Bounds from closed walks for the mass-imbalanced Hubbard model on a chain with four-rings and five sites per cell at n = 1

Spin-½ electrons move on an infinite one-dimensional lattice with sites A, B, C, D and E in each cell. Each cell's bonds, with the far end's cell offset in brackets, are of four types:
  α: A–C
  β: A–D, D–A(1)
  γ: B–D, D–E
  δ: C–E, B–C(1)
Coordination numbers are 3 for A and C, 2 for B and E, and 4 for D.

  H = Σ_bonds [−t↑ T↑_ij − t↓ T↓_ij] + Σ_sites U d_i,

with T↑_ij = c†_i↑ c_j↑ + h.c., T↓_ij = c†_i↓ c_j↓ + h.c., n_i = n_i↑ + n_i↓ and d_i = n_i↑ n_i↓. Here t↑ = 1, t↓ = 0.8 and U = 10. There is n = 1 electron per site, with any magnetization, and e is the ground-state energy per site. What do closed walks prove about e and ⟨d⟩?

Bounds are rounded outwards (lower ones down, upper ones up). Gaps come from the printed bounds, as does the percentage after “at least”, which is rounded down.

The Langer–Mattis bound. The lattice is bipartite, with A, B and E on one side and C and D on the other, so averaging over particle–hole conjugation makes every ⟨n_iσ⟩ = ½. Then b_iσ = (2n_i,−σ − 1)c_iσ has {b, b†} = 1 and ⟨{c, b†}⟩ = 0, so c and b obey Pauli's principle as two orbitals would. Since d = (c†b + b†c)/4 + n_σ/2, H is quadratic in them apart from U/4 per site, and a level ε of the spin-up hopping matrix gives the block [[ε, 25/18], [25/18, 0]] for spin up and 0.8 times that for spin down, with U shared in the ratio of the hoppings. Filling the negative levels gives
  e ≥ 2.5 − avg √(0.81ε² + 6.25),
where avg is the mean over that matrix's spectrum. The Fermi sea of the mean hopping in a staggered magnetic field ±Δ has ⟨d_i⟩ = ¼ − m_i², m_i being its staggered shift of ⟨n_i↑⟩. With |U|m² ≥ 2Δm − Δ²/|U|,
  e ≤ 2.5 + Δ²/10 − avg √(0.81ε² + Δ²).

At wave number k the levels solve ε⁵ − (7 + 2 cos k)ε³ + (4 − 2 cos k)ε = 0. Let w count the walks of j steps to each site. Then Σw², averaged over the start, is M_2j = avg ε^2j.
  From A, by j:
    1: 1 on D(−1), C, D. Σw² = 3.
    2: 3 on A; 2 on B(−1), E; 1 on A(−1), E(−1), B, A(1). Σw² = 21.
    3: 7 on D(−1), C, D; 2 on C(−1), C(1); 1 on D(−2), D(1). Σw² = 157.
    4: 21 on A; 14 on B(−1), E; 10 on A(−1), A(1); 9 on E(−1), B; 3 on B(−2), E(1); 1 on A(−2), E(−2), B(1), A(2). Σw² = 1217.
    5: 54 on D(−1), D; 49 on C; 22 on C(−1), C(1); 15 on D(−2), D(1); 2 on C(−2), C(2); 1 on D(−3), D(2). Σw² = 9661.
  From B (and likewise E), by j:
    1: 1 on D, C(1). Σw² = 2.
    2: 2 on B, A(1); 1 on A, E, E(1). Σw² = 11.
    3: 6 on D; 5 on C(1); 3 on D(1); 2 on C; 1 on D(−1). Σw² = 75.
    4: 14 on A(1); 11 on B; 9 on A; 8 on E, E(1); 3 on B(−1), B(1), A(2); 1 on A(−1), E(−1). Σw² = 555.
    5: 42 on D; 33 on C(1); 28 on D(1); 20 on C; 14 on D(−1); 6 on C(2); 3 on D(2); 2 on C(−1); 1 on D(−2). Σw² = 4283.
  From C, by j:
    1: 1 on B(−1), A, E. Σw² = 3.
    2: 3 on C; 2 on D(−1), D. Σw² = 17.
    3: 7 on A; 5 on B(−1), E; 2 on A(−1), E(−1), B, A(1). Σw² = 115.
    4: 17 on C; 16 on D(−1), D; 4 on C(−1), C(1); 2 on D(−2), D(1). Σw² = 841.
    5: 49 on A; 33 on B(−1), E; 22 on A(−1), A(1); 20 on E(−1), B; 6 on B(−2), E(1); 2 on A(−2), E(−2), B(1), A(2). Σw² = 6435.
    6: 124 on D(−1), D; 115 on C; 48 on C(−1), C(1); 32 on D(−2), D(1); 4 on C(−2), C(2); 2 on D(−3), D(2). Σw² = 50673.
  From D, by j:
    1: 1 on A, B, E, A(1). Σw² = 4.
    2: 4 on D; 2 on C, C(1); 1 on D(−1), D(1). Σw² = 26.
    3: 7 on A, A(1); 6 on B, E; 3 on B(−1), E(1); 1 on A(−1), E(−1), B(1), A(2). Σw² = 192.
    4: 26 on D; 16 on C, C(1); 12 on D(−1), D(1); 2 on C(−1), C(2); 1 on D(−2), D(2). Σw² = 1486.
    5: 54 on A, A(1); 42 on B, E; 28 on B(−1), E(1); 15 on A(−1), A(2); 14 on E(−1), B(1); 3 on B(−2), E(2); 1 on A(−2), E(−2), B(2), A(3). Σw² = 11792.
Carried on to j = 6, this gives M_2 = (3 + 2 × 2 + 3 + 4)/5 = 2.8, M_4 = (21 + 2 × 11 + 17 + 26)/5 = 17.2, M_6 = (157 + 2 × 75 + 115 + 192)/5 = 122.8, M_8 = (1217 + 2 × 555 + 841 + 1486)/5 = 930.8, M_10 = 7290.8 and M_12 = 58315.6.

In x = ε², the square root has negative even derivatives and positive odd ones. So Gauss's quadrature overestimates its mean, and Radau's, with an extra node at x = 0, underestimates it.
  One Gauss node, at M_2: e ≥ 2.5 − √(0.81 × 2.8 + 6.25) ≥ −0.4186.
  One Radau node, at M_4/M_2 = 43/7 with weight M_2²/M_4 = 98/215, and Δ = 4.8: 2.5 + 2.304 − (117/215) × 4.8 − (98/215)√(0.81 × 43/7 + 23.04) gives e ≤ −0.2207.
More nodes are zeros of the orthogonal polynomials P_(j+1) = εP_j − a_j P_(j−1), with a_j = 2.8, 117/35, 500/273, 2261/975, 54119/24225, ≈2.1293. Numbers marked ≈ are rounded from exact fractions, which the later steps use. Each sum is of weight × square root, and its bound is certified from unrounded values.
  Gauss, to M_6: 39x² − 311x + 200 = 0 at 0.70550 and 7.26886; 0.68088 × 2.61179 + 0.31912 × 3.48393 ≈ 2.89011, so e ≥ −0.3902.
  Radau, to M_8, Δ = 4.8: 75x² − 772x + 1453 = 0 at 2.47930 and 7.81403; 0.40014 × 4.80000 + 0.35378 × 5.00482 + 0.24608 × 5.41935 ≈ 5.02487, so e ≤ −0.2208.
  Gauss, to M_10: 2907x³ − 36417x² + 108106x − 33304 = 0 at 0.34765, 4.05702 and 8.12267; 0.55654 × 2.55570 + 0.24488 × 3.08807 + 0.19858 × 3.58181 ≈ 2.88983, so e ≥ −0.3899.
  Radau, to M_12, Δ = 4.8: 8326x³ − 122031x² + 492112x − 438843 = 0 at 1.24169, 5.11317 and 8.30176; 0.31316 × 4.80000 + 0.32171 × 4.90365 + 0.19779 × 5.21360 + 0.16734 × 5.45568 ≈ 5.02487, so e ≤ −0.2208.
Walks of 16, 24 or 32 steps give −0.3899 ≤ e ≤ −0.2208, in <0.1 s. By Radau's rule the lower formula is at most −0.3898.

Anderson's bound instead spreads one cell of H − μN over equivalent terms of an operator h on the sites B0 D0 A1 C1 D1 E1, numbered from 1, and takes its lowest level over all particle numbers. Sites are named by position, so B1 is site B of cell 1. The best weights, at μ = 5, round to
  h = −0.8 T↓_34 − 1.6(T↓_23 + T↓_35)/2 − 1.6(T↓_12 + T↓_56)/2 − 1.6(T↓_14 + T↓_46)/2 − T↑_34 − 2(T↑_23 + T↑_35)/2 − 2(T↑_12 + T↑_56)/2 − 2(T↑_14 + T↑_46)/2 + 10 d_3 + 20(d_1 + d_6)/2 + 10 d_4 + 10(d_2 + d_5)/2 − 5 n_3 − 10(n_1 + n_6)/2 − 5 n_4 − 5(n_2 + n_5)/2.
With 0, 1, 2, … electrons the lowest levels are about 0.00, −7.06, −12.88, −17.89, −21.89, −24.49, −26.743, −24.49, −21.89, −17.89, −12.88, −7.06, 0.00. The proved minimum gives e ≥ [−26.7434 + 5 × 5]/5 ≥ −0.3487.
Below, U varies, and the best bounds' gap is relative to |upper bound|.
U | Langer–Mattis | cluster | upper bound | gap
2.5 | −0.8203 | −0.8777 | −0.6697 | 22%
5 | −0.6113 | −0.5960 | −0.4111 | 45%
10 | −0.3899 | −0.3487 | −0.2208 | 58%
20 | −0.2167 | −0.1854 | −0.1126 | 65%
40 | −0.1121 | −0.0944 | −0.0565 | 67%
The cluster is better at U = 5, 10, 20 and 40. At large U the two formulas tend to −4.536/|U| and −2.268/|U|.

At U = 10, a matrix-product state of bond dimension 100 improves the upper bound to −0.2680, so at least 27% of the gap between the two 32-step bounds lies on the upper side. Thus −0.3487 ≤ e ≤ −0.2680. The lower bound comes from the cluster, as worked above. Since e is concave in U with slope ⟨d⟩, the chord to U = 20 gives ⟨d⟩ ≥ (−0.1854 + 0.2680)/10 ≥ 0.008, and that to U = 5 gives ⟨d⟩ ≤ (−0.2680 + 0.5960)/5 ≤ 0.066. Uncertified, the lower formula's slope is 0.030, and the best trial state has 0.024.